Freezing one spin at a time: a lower bound for a nine-site piece of the triangular lattice in the Hubbard model

The sites, with one orbital each, lie on a triangular grid:

 1   2   3   4
       5   6   7   8
                 9

The 13 nearest-neighbour bonds are 1–2–3–4, 5–6–7–8–9, 2–5, 3–5, 3–6, 4–6, 4–7 and 7–9. The Hamiltonian is H = −t Σ hᵢⱼ + U Σ nᵢ↑nᵢ↓, where hᵢⱼ = Σσ (c†ᵢσ cⱼσ + h.c.) hops along a bond. Here t = −1 and U = 4, so energies are in units of |t|.

We bound E₀, the lowest energy of this finite lattice model with eight electrons, from below using only 9×9 matrices.

Bounds are rounded outwards (lower ones down, upper ones up), unless marked “about”. Gaps and percentages come from the printed numbers.

The one-electron levels are −2.037, −1.625, −1.258, −1, −0.600, 0.113, 1.032, 2.075 and 3.299, so eight free electrons close a shell below a gap of 0.400. Minimizing the one-body part and the interaction separately gives about −11.84. From above, the best determinant found, with Sᶻ = 1, gives −5.913 and a Lanczos vector of spin 0 over 15,876 determinants gives E₀ ≤ −6.920, a correlation energy of 1.007.

Every multiplet has a state with four electrons of each spin. Write H = H↑ + H↓, where H↑ has the up spins' one-body terms and half of the interaction. The down electrons don't move in H↑ (a Falicov–Kimball model), so its minimum is found by freezing them on four sites, raising those by 2, and filling the lowest four levels. H↓ has the same minimum. There are 126 patterns, in 91 symmetry classes, and all were bounded in interval arithmetic in <0.01 s. These are the lowest eight and the highest two. A bond is cut if just one of its ends holds a frozen electron.

frozen on | equivalent patterns | bonds cut | moving electrons there | energy ≥
{1, 4, 8, 9} | 1 | 6 | 0.42 | −4.1628
{1, 5, 8, 9} | 1 | 6 | 0.43 | −4.1480
{1, 2, 4, 6} | 1 | 7 | 0.54 | −4.1219
{1, 2, 8, 9} | 1 | 4 | 0.41 | −4.0811
{1, 2, 4, 5} | 1 | 6 | 0.51 | −4.0746
{1, 3, 5, 8} | 2 | 8 | 0.52 | −4.0400
{1, 4, 6, 8} | 2 | 8 | 0.54 | −4.0398
{1, 4, 5, 6} | 1 | 7 | 0.57 | −4.0223
{2, 6, 7, 8} | 2 | 9 | 0.65 | −3.2104
{2, 5, 6, 7} | 1 | 8 | 0.85 | −3.1577

With {1, 4, 8, 9} frozen, the filled levels are −1.896, −1.227, −0.939 and −0.101, and the next is 1.000. Before rounding, the filled levels add up to the table's first energy, so E₀ ≥ 2×(−4.1628) = −8.3256. That closes 71% of the distance from −11.84 to the upper bound and leaves 140% of the correlation energy.

Nothing yet makes the frozen and the moving electrons share one density, as the two spins do at Sᶻ = 0 in any multiplet. Adding Σ wᵢ(nᵢ↑ − nᵢ↓) to H↑ and subtracting it from H↓ leaves H unchanged, and keeps the halves mirror images. A moving electron now pays wᵢ and a frozen one −wᵢ. The table gives mean densities per spin and site for the pattern above, each rounded on its own, and tuned values of w, with w₁ = 0.

equivalent sites | frozen | moving | trial state | w
1 | 1 | 0.08 | 0.43 | 0
2 | 0 | 0.70 | 0.44 | 0.18
3 | 0 | 0.70 | 0.41 | 0.27
4 | 1 | 0.23 | 0.40 | 0.23
5 | 0 | 0.60 | 0.40 | 0.23
6 | 0 | 0.79 | 0.45 | 0.31
7 | 0 | 0.79 | 0.44 | 0.38
8, 9 | 1 | 0.05 | 0.52 | 0.2

lowest patterns now | bonds cut | filled levels' sum ≥ | Σw over the pattern | energy ≥
{1, 3, 5, 6} | 6 | −3.0644 | 0.81 | −3.8744
{1, 4, 7, 8} | 6 | −3.0635 | 0.81 | −3.8735
{4, 6, 7, 8} | 5 | −2.7509 | 1.12 | −3.8709
{2, 3, 4, 6} | 6 | −2.8790 | 0.99 | −3.8690
{1, 4, 6, 7} | 6 | −2.9482 | 0.92 | −3.8682
{2, 4, 7, 8} | 8 | −2.8756 | 0.99 | −3.8656

So E₀ ≥ 2×(−3.8744) = −7.7488, and the gap shrinks by 41%, to 82% of the correlation energy. For other U and electron numbers N the same steps give:

U | N | a lowest pattern at w = 0 | bonds cut | E₀ ≥ | with tuned w | E₀ ≤ (determinant)
−4 | 8 | {2, 3, 6, 7} | 9 | −22.584 | −22.279 | −20.858
0.5 | 8 | {1, 4, 5, 6} | 7 | −11.178 | −10.967 | −10.900
2 | 8 | {1, 2, 4, 6} | 7 | −9.593 | −9.147 | −8.191
8 | 8 | {1, 2, 8, 9} | 4 | −7.189 | −6.567 | −4.159
16 | 8 | {1, 2, 8, 9} | 4 | −6.580 | −5.783 | −3.580
4 | 2 | {8} | 2 | −4.031 | −3.836 | −3.662
4 | 4 | {8, 9} | 2 | −7.181 | −6.525 | −5.919
4 | 6 | {1, 8, 9} | 3 | −8.938 | −8.205 | −6.917
4 | 10 | {1, 2, 4, 5, 8} | 8 | −4.782 | −4.375 | −2.534
4 | 12 | {2, 3, 6, 7, 8, 9} | 7 | 1.367 | 1.762 | 3.039
4 | 14 | {3, 4, 5, 6, 7, 8, 9} | 2 | 9.763 | 10.491 | 11.194